From DQG towards DQG+T1+T2, one inequality at a time: BeOH with Be–O–H at 135°, (5e, 5o)

The model geometry is linear, with these bond lengths in Å: Be–O 1.40; O–H 0.95. From there the angle Be–O–H is set to 135°. H is the Coulomb Hamiltonian of 5 electrons in the 5 natural orbitals of a ²A′ CASSCF/def2-SVP solution, with 4 inner orbitals (4 a′) kept full. This finite model is defined by its integrals in double precision, and its lower bounds say nothing about the continuum.

Orbitals (Cs labels; main atomic weights; outer means beyond the valence shells):
1 (a′): on O; O 2p 85%
2 (a″): O 2pπ
3 (a′): on Be; Be 2s 75%, Be 2p 21%
4 (a″), 5 (a′): partly outer O p

The determinant Φ with occupations |22100⟩ and unpaired spins up lies at −90.0127 hartree. E is H's lowest doublet eigenvalue, in millihartree (mEh) from there, and −E will be called the correlation energy. Starting from the DQG lower bound, how much does each short violated inequality of type T1 or T2 buy?

Energy bounds are rounded outwards (lower ones down, upper ones up). The gaps and percentages that follow come from the printed numbers.

⟨H⟩ is linear in the one- and two-electron density matrices (the moments), so its minimum under conditions that every state obeys is a lower bound, here certified in interval arithmetic. The minimizing moments are called the optimum. With annihilators a, occupations n = a†a and their total N, ⟨B†B⟩ ≥ 0 for any linear combination B of monomials aa (D), a†a† (Q) or a†a (G). For aaa (T1) or a†aa (T2), the three-electron terms cancel in ⟨B†B + BB†⟩ ≥ 0. With S_z = S = 1/2, the sum rules are ⟨X(N↑ − 3)⟩ = ⟨X(N↓ − 2)⟩ = ⟨XS₊⟩ = 0 for X = 1 or a†a.

Full CI (39 ²A′ functions) gives a state Ψ with the leading weights |22100⟩ 0.980, |11111⟩ 0.0082, |20120⟩ 0.0057, |02102⟩ 0.0048, |02201⟩ 0.00029, |11210⟩ 0.00027 and occupations 1.981, 1.979, 1.000, 0.021, 0.019. Ψ proves E ≤ −47.8074 and is numerically exact, so a lower bound's gap to that is its own slack. DQG gives E ≥ −48.458, a gap of 1.4% of the correlation energy, and DQG+T1+T2 gives E ≥ −47.9022 (0.20%, in 0.9 s). Each step below finds a few monomials that expose a violation in the last optimum, imposes the condition on all their combinations (a small block of its matrix), and minimizes again. Progress is given as a share of the way from DQG to DQG+T1+T2. Moments are uncertified, and those of the DQG optimum include the occupations 1.980, 1.979, 1.000, 0.021, 0.020.

Step 1. The optimum violates T1 on orbitals 1 [on O], 2 [O 2pπ] and 4, 5 [partly outer O p]. Take B₁ = a₅↓a₂↑a₁↑ and B₂ = a₄↑a₂↓a₂↑ (braces are anticommutators).
rounded mean of | Ψ | DQG
{B₁†, B₁} = n₁↑n₂↑n₅↓ + (1−n₁↑)(1−n₂↑)(1−n₅↓) = 1 − n₁↑ − n₂↑ − n₅↓ + n₁↑n₂↑ + n₁↑n₅↓ + n₂↑n₅↓ | 0.00282 | 0.00269
{B₂†, B₂} = n₂↑n₂↓n₄↑ + (1−n₂↑)(1−n₂↓)(1−n₄↑) | 0.00022 | −0.00006
{B₁†, B₂} = −[n₂↑ + (1−n₂↑)]a†₁↑a†₅↓a₄↑a₂↓ = −a†₁↑a†₅↓a₄↑a₂↓ | −0.00075 | −0.00077
The last column's −0.00006 for B₂ is already impossible, and the cross term makes it worse. For B = B₁ + 3B₂, ⟨B†B + BB†⟩ = 0.00269 − 9×0.00006 − 6×0.00077 = −0.00247, against 0.00030 in Ψ. Then E ≥ −48.450, up by 0.008, and 1.4% of the way.

Step 2. The optimum violates T1 on orbitals 1 [on O], 2 [O 2pπ] and 4, 5 [partly outer O p]. Take B₁ = a₅↑a₄↓a₁↓ and B₂ = a₄↓a₄↑a₂↓.
rounded mean of | Ψ | after step 1
{B₁†, B₁} = n₁↓n₄↓n₅↑ + (1−n₁↓)(1−n₄↓)(1−n₅↑) = 1 − n₁↓ − n₄↓ − n₅↑ + n₁↓n₄↓ + n₁↓n₅↑ + n₄↓n₅↑ | 0.00534 | 0.00583
{B₂†, B₂} = n₂↓n₄↑n₄↓ + (1−n₂↓)(1−n₄↑)(1−n₄↓) | 0.00022 | 0.00002
{B₁†, B₂} = −[n₄↓ + (1−n₄↓)]a†₁↓a†₅↑a₄↑a₂↓ = −a†₁↓a†₅↑a₄↑a₂↓ | 0.00105 | 0.00104
In the last column the cross term's size exceeds the Cauchy–Schwarz limit √(0.00583×0.00002) = 0.00034. For B = B₁ − 4B₂, ⟨B†B + BB†⟩ = 0.00583 + 16×0.00002 − 8×0.00104 = −0.00217, against 0.00046 in Ψ. Then E ≥ −48.446, up by 0.004, and 2.2% of the way.

Step 3. The optimum violates T2 on orbitals 1 [on O], 2 [O 2pπ] and 4, 5 [partly outer O p]. Take B₁ = a†₅↓a₄↓a₄↑ and B₂ = a†₁↓a₄↓a₂↑.
rounded mean of | Ψ | after step 2
{B₁†, B₁} = n₄↑n₄↓(1−n₅↓) + (1−n₄↑)(1−n₄↓)n₅↓ = n₅↓ + n₄↑n₄↓ − n₄↑n₅↓ − n₄↓n₅↓ | 0.01078 | 0.01092
{B₂†, B₂} = (1−n₁↓)n₂↑n₄↓ + n₁↓(1−n₂↑)(1−n₄↓) | 0.00315 | 0.00265
{B₁†, B₂} = [n₄↓ + (1−n₄↓)]a†₁↓a†₄↑a₅↓a₂↑ = a†₁↓a†₄↑a₅↓a₂↑ | −0.00544 | −0.00553
In the last column the cross term's size exceeds the Cauchy–Schwarz limit √(0.01092×0.00265) = 0.00538. For B = B₁ + 2B₂, ⟨B†B + BB†⟩ = 0.01092 + 4×0.00265 − 4×0.00553 = −0.00060, against 0.00162 in Ψ. Then E ≥ −48.445, up by 0.001, and 2.3% of the way.

Step 4. The optimum violates T1 on orbitals 1 [on O], 2 [O 2pπ] and 4, 5 [partly outer O p]. Take B₁ = a₅↓a₄↑a₁↑ and B₂ = a₄↓a₄↑a₂↑.
rounded mean of | Ψ | after step 3
{B₁†, B₁} = n₁↑n₄↑n₅↓ + (1−n₁↑)(1−n₄↑)(1−n₅↓) = 1 − n₁↑ − n₄↑ − n₅↓ + n₁↑n₄↑ + n₁↑n₅↓ + n₄↑n₅↓ | 0.00540 | 0.00566
{B₂†, B₂} = n₂↑n₄↑n₄↓ + (1−n₂↑)(1−n₄↑)(1−n₄↓) | 0.00022 | 0.00000
{B₁†, B₂} = [n₄↑ + (1−n₄↑)]a†₁↑a†₅↓a₄↓a₂↑ = a†₁↑a†₅↓a₄↓a₂↑ | −0.00102 | −0.00082
In the last column B₂ has a mean square of about zero, which by Cauchy–Schwarz leaves no room for such a cross term. For B = B₁ + 5B₂, ⟨B†B + BB†⟩ = 0.00566 + 25×0.00000 − 10×0.00082 = −0.00254, against 0.00070 in Ψ. Then E ≥ −48.440, up by 0.005, and 3.2% of the way.

Step 5. The optimum violates T1 on orbitals 1 [on O], 2 [O 2pπ] and 4 [partly outer O p]. Take B₁ = a₄↓a₂↑a₁↑ and B₂ = a₄↑a₂↑a₁↓.
rounded mean of | Ψ | after step 4
{B₁†, B₁} = n₁↑n₂↑n₄↓ + (1−n₁↑)(1−n₂↑)(1−n₄↓) = 1 − n₁↑ − n₂↑ − n₄↓ + n₁↑n₂↑ + n₁↑n₄↓ + n₂↑n₄↓ | 0.00291 | 0.00276
{B₂†, B₂} = n₁↓n₂↑n₄↑ + (1−n₁↓)(1−n₂↑)(1−n₄↑) | 0.00047 | 0.00048
{B₁†, B₂} = [n₂↑ + (1−n₂↑)]a†₁↑a†₄↓a₄↑a₁↓ = a†₁↑a†₄↓a₄↑a₁↓ | 0.00104 | 0.00130
In the last column the cross term's size exceeds the Cauchy–Schwarz limit √(0.00276×0.00048) = 0.00115. For B = B₁ − 2B₂, ⟨B†B + BB†⟩ = 0.00276 + 4×0.00048 − 4×0.00130 = −0.00052, against 0.00063 in Ψ. Then E ≥ −48.437, up by 0.003, and 3.8% of the way.

Step 6. The optimum violates T1 on orbitals 1 [on O], 2 [O 2pπ], 3 [on Be] and 4, 5 [partly outer O p]. Take B₁ = a₄↑a₂↓a₁↑, B₂ = a₅↑a₃↑a₁↓ and B₃ = a₅↑a₁↓a₁↑, with {B₁†, B₂} = 0.
rounded mean of | Ψ | after step 5
{B₁†, B₁} = n₁↑n₂↓n₄↑ + (1−n₁↑)(1−n₂↓)(1−n₄↑) = 1 − n₁↑ − n₂↓ − n₄↑ + n₁↑n₂↓ + n₁↑n₄↑ + n₂↓n₄↑ | 0.00539 | 0.00575
{B₂†, B₂} = n₁↓n₃↑n₅↑ + (1−n₁↓)(1−n₃↑)(1−n₅↑) | 0.00404 | 0.00403
{B₃†, B₃} = n₁↑n₁↓n₅↑ + (1−n₁↑)(1−n₁↓)(1−n₅↑) | 0.00036 | 0.00017
{B₁†, B₃} = [n₁↑ + (1−n₁↑)]a†₂↓a†₄↑a₅↑a₁↓ = a†₂↓a†₄↑a₅↑a₁↓ | −0.00105 | −0.00092
{B₂†, B₃} = −[n₁↓n₅↑ − (1−n₁↓)(1−n₅↑)]a†₃↑a₁↑ = (1 − n₁↓ − n₅↑)a†₃↑a₁↑ | 0.00074 | 0.00080
For B = B₁ − B₂ + 5B₃, the last column gives ⟨B†B + BB†⟩ = 0.00575 + 0.00403 + 25×0.00017 − 10×0.00092 − 10×0.00080 = −0.00317, against 0.00053 in Ψ. Then E ≥ −48.428, up by 0.009, and 5.4% of the way.

Step 7. The optimum violates T1 on orbitals 1 [on O], 2 [O 2pπ] and 4, 5 [partly outer O p]. Take B₁ = a₅↑a₂↓a₁↓ and B₂ = a₄↓a₂↓a₂↑.
rounded mean of | Ψ | after step 6
{B₁†, B₁} = n₁↓n₂↓n₅↑ + (1−n₁↓)(1−n₂↓)(1−n₅↑) = 1 − n₁↓ − n₂↓ − n₅↑ + n₁↓n₂↓ + n₁↓n₅↑ + n₂↓n₅↑ | 0.00291 | 0.00281
{B₂†, B₂} = n₂↑n₂↓n₄↓ + (1−n₂↑)(1−n₂↓)(1−n₄↓) | 0.00022 | 0.00004
{B₁†, B₂} = [n₂↓ + (1−n₂↓)]a†₁↓a†₅↑a₄↓a₂↑ = a†₁↓a†₅↑a₄↓a₂↑ | 0.00076 | 0.00064
In the last column the cross term's size exceeds the Cauchy–Schwarz limit √(0.00281×0.00004) = 0.00034. For B = B₁ − 3B₂, ⟨B†B + BB†⟩ = 0.00281 + 9×0.00004 − 6×0.00064 = −0.00067, against 0.00033 in Ψ. Then E ≥ −48.425, up by 0.003, and 5.9% of the way.

Step 8. The optimum violates T1 on orbitals 1 [on O], 2 [O 2pπ] and 4, 5 [partly outer O p]. Take B₁ = a₄↑a₁↓a₁↑ and B₂ = a₅↓a₂↑a₁↑.
rounded mean of | Ψ | after step 7
{B₁†, B₁} = n₁↑n₁↓n₄↑ + (1−n₁↑)(1−n₁↓)(1−n₄↑) = 1 − n₁↑ − n₁↓ − n₄↑ + n₁↑n₁↓ + n₁↑n₄↑ + n₁↓n₄↑ | 0.01099 | 0.01134
{B₂†, B₂} = n₁↑n₂↑n₅↓ + (1−n₁↑)(1−n₂↑)(1−n₅↓) | 0.00282 | 0.00261
{B₁†, B₂} = [n₁↑ + (1−n₁↑)]a†₁↓a†₄↑a₅↓a₂↑ = a†₁↓a†₄↑a₅↓a₂↑ | −0.00544 | −0.00552
In the last column the cross term's size exceeds the Cauchy–Schwarz limit √(0.01134×0.00261) = 0.00544. For B = B₁ + 2B₂, ⟨B†B + BB†⟩ = 0.01134 + 4×0.00261 − 4×0.00552 = −0.00030, against 0.00051 in Ψ. Then E ≥ −48.423, up by 0.002, and 6.3% of the way.

Some later steps, taken in the same way:
step | type | the block's lowest eigenvalue | E ≥ | of the way | gap over −E
10 | T2 | −0.00011 | −48.409 | 8.8% | 1.3%
15 | T1 | −0.000041 | −48.382 | 14% | 1.2%
20 | T1 | −0.000039 | −48.373 | 15% | 1.2%
30 | T1 | −0.000021 | −48.355 | 19% | 1.1%
40 | T1 | −0.000024 | −48.327 | 24% | 1.1%

At step 10, withdrawing the block of step 1, 2, 3, 4, 5, 6, 7 or 8 would cost 0.008, 0.009, under 0.001, 0.003, 0.003, 0.007, under 0.001 or 0.003 mEh. After step 40, the whole matrices still have an eigenvalue of −0.00016 in T1 and −0.00029 in T2.